Glauber dynamics of the Ising model with mixed couplings in a field on the ruby lattice 3.4.6.4

Every site of the ruby lattice 3.4.6.4 (each site has 2 hexagon bonds and 2 triangle bonds) has a spin + or −. A configuration's weight has a factor 3/2 per hexagon bond with equal spins, 1/2 per triangle bond with equal spins and 2 per +. At rate 1 each site is redrawn given the rest. Bound the generator's least nonzero decay rate Δ, for all large periodic systems whose sides are multiples of 6 cells.

All bounds and ranges are rounded outwards (lower limits down, upper ones up). The percentage width comes from the printed bounds.

Dobrushin's bound. A one-site difference between two coupled copies heals at rate 1. It spreads to a neighbour no faster than its influence, the total variation by which it changes that neighbour's law. So Δ ≥ 1 − Σ influence. Throughout, outside neighbours are treated as independent, even if shared or adjacent, which only adds cases. A site's law, as one neighbour (the partner) changes, with one row for each value of its odds:
other neighbours | odds +:− without the partner | P(+) if the partner is +, − | influence
hexagon bond:
hexagon +, triangle ++ | 3:4 | 9/17, 1/3 | 10/51
hexagon +, triangle +− | 3:1 | 9/11, 2/3 | 5/33
hexagon +, triangle −− | 12:1 | 18/19, 8/9 | 10/171
hexagon −, triangle ++ | 1:3 | 1/3, 2/11 | 5/33
hexagon −, triangle +− | 4:3 | 2/3, 8/17 | 10/51
hexagon −, triangle −− | 16:3 | 8/9, 32/41 | 40/369
triangle bond:
hexagon ++, triangle + | 9:4 | 9/17, 9/11 | 54/187
hexagon ++, triangle − | 9:1 | 9/11, 18/19 | 27/209
hexagon +−, triangle + | 1:1 | 1/3, 2/3 | 1/3
hexagon +−, triangle − | 4:1 | 2/3, 8/9 | 2/9
hexagon −−, triangle + | 4:9 | 2/11, 8/17 | 54/187
hexagon −−, triangle − | 16:9 | 8/17, 32/41 | 216/697
Here 1 − (2·10/51 + 2·1/3) is −1/17, so it fails.

Pairs. Minus the generator is a sum H of projectors hₓ = 1 − (conditional average over site x), which commute unless adjacent, so H² ≥ H + Σ{h,h′} over bonds. Also {h,h′} ≥ −c(h + h′), with c the two sites' maximal correlation given the rest. The largest distinct values:
bond | their odds without each other | joint weights | c²
hexagon | 3:4, 3:4 | [[9,8], [8,16]] | 80²/(17·24·17·24) = 100/2601
triangle | 1:1, 1:1 | [[1,2], [2,1]] | 3²/(3·3·3·3) = 1/9
So the largest c on each bond equals the largest influence, and this gains nothing on Dobrushin.

The coefficient of h may depend on the other sites, which h leaves alone. An exact check shows {h,h′} + ah + a′h′ ≥ 0 with these a, listed by the site's odds without its partner, for partner +, −:
hexagon bond: 3:4 → 0.225, 0.175; 12:1 → 0.2, 0.019; 4:3 → 0.218, 0.171; 16:3 → 0.115, 0.089; 3:1 → 0.173, 0.122; 1:3 → 0.176, 0.169
triangle bond: 9:4 → 0.234, 0.451; 16:9 → 0.286, 0.37; 9:1 → 0.121, 0.259; 1:1 → 0.283, 0.384; 4:1 → 0.195, 0.392; 4:9 → 0.29, 0.289
Over its bonds, a site's a add up, for example, to 2·0.225 + 2·0.234 = 0.918 amid hexagon ++, triangle ++; 2·0.173 + 0.451 + 0.121 = 0.918 amid hexagon ++, triangle +−; 0.175 + 0.176 + 2·0.283 = 0.917 amid hexagon +−, triangle ++; 0.218 + 0.122 + 0.384 + 0.195 = 0.919 amid hexagon +−, triangle +−; 0.019 + 0.115 + 2·0.392 = 0.918 amid hexagon +−, triangle −−; 2·0.171 + 0.286 + 0.289 = 0.917 amid hexagon −−, triangle +−; 2·0.089 + 2·0.37 = 0.918 amid hexagon −−, triangle −−. The largest possible sum is 0.919, so Δ ≥ 0.081.

Clusters. A semidefinite program shares the products in H² among the bonds and the connected sets of k sites, so that each set's Σb{h,h′} + Σah is ≥ 0 for every boundary. Then Δ ≥ 1 − Σa, summed over the sets that contain a site.
k | shapes | boundary cases | Δ ≥ (each a constant) | Δ ≥ (each a depends on the neighbours) | unknowns in the latter | seconds
2 | 2 | 42 | fails (≈ −0.059) | 0.0841 | 24 | 0.04
3 | 3 | 259 | 0.313 | 0.354 | 100 | 0.6
4 | 7 | 1645 | 0.331 | 0.359 | 273 | 22
Without the positive products of non-neighbours, k = 4 gives 0.354.

Upper bound. Δ ≤ ⟨H²⟩/⟨H⟩ for any test function. Take Σεₓuₓ, with u = 1, −1 on +, − and ε having phases in multiples of π/3 whose differences have mean cosine 1 on hexagon bonds and −1/2 on triangle bonds (averaging over the pattern's symmetric images gives every such bond that mean). With dₓ = hₓuₓ, the ratio is 1 + 2Σ_bonds Re(ε*ε′)⟨dd′⟩/Σ_sites |ε|²⟨d²⟩. Each average lies between its extremes over all boundary conditions of a surrounding patch:
patch | ⟨d²⟩ | ⟨dd′⟩ hexagon | ⟨dd′⟩ triangle | Δ ≤
8 sites (0.01 s) | 0.638 to 0.813 | −0.138 to −0.087 | 0.152 to 0.237 | 0.600
10 sites (0.01 s) | 0.673 to 0.8 | −0.136 to −0.093 | 0.167 to 0.234 | 0.559
14 sites (0.03 s) | 0.717 to 0.793 | −0.133 to −0.108 | 0.187 to 0.219 | 0.492
20 sites (0.6 s) | 0.735 to 0.783 | −0.131 to −0.115 | 0.19 to 0.216 | 0.464
Per cell, the last is 1 + (−12·0.115 − 6·0.19)/(6·0.783). So 0.359 ≤ Δ ≤ 0.464, a width of 23% of the upper bound.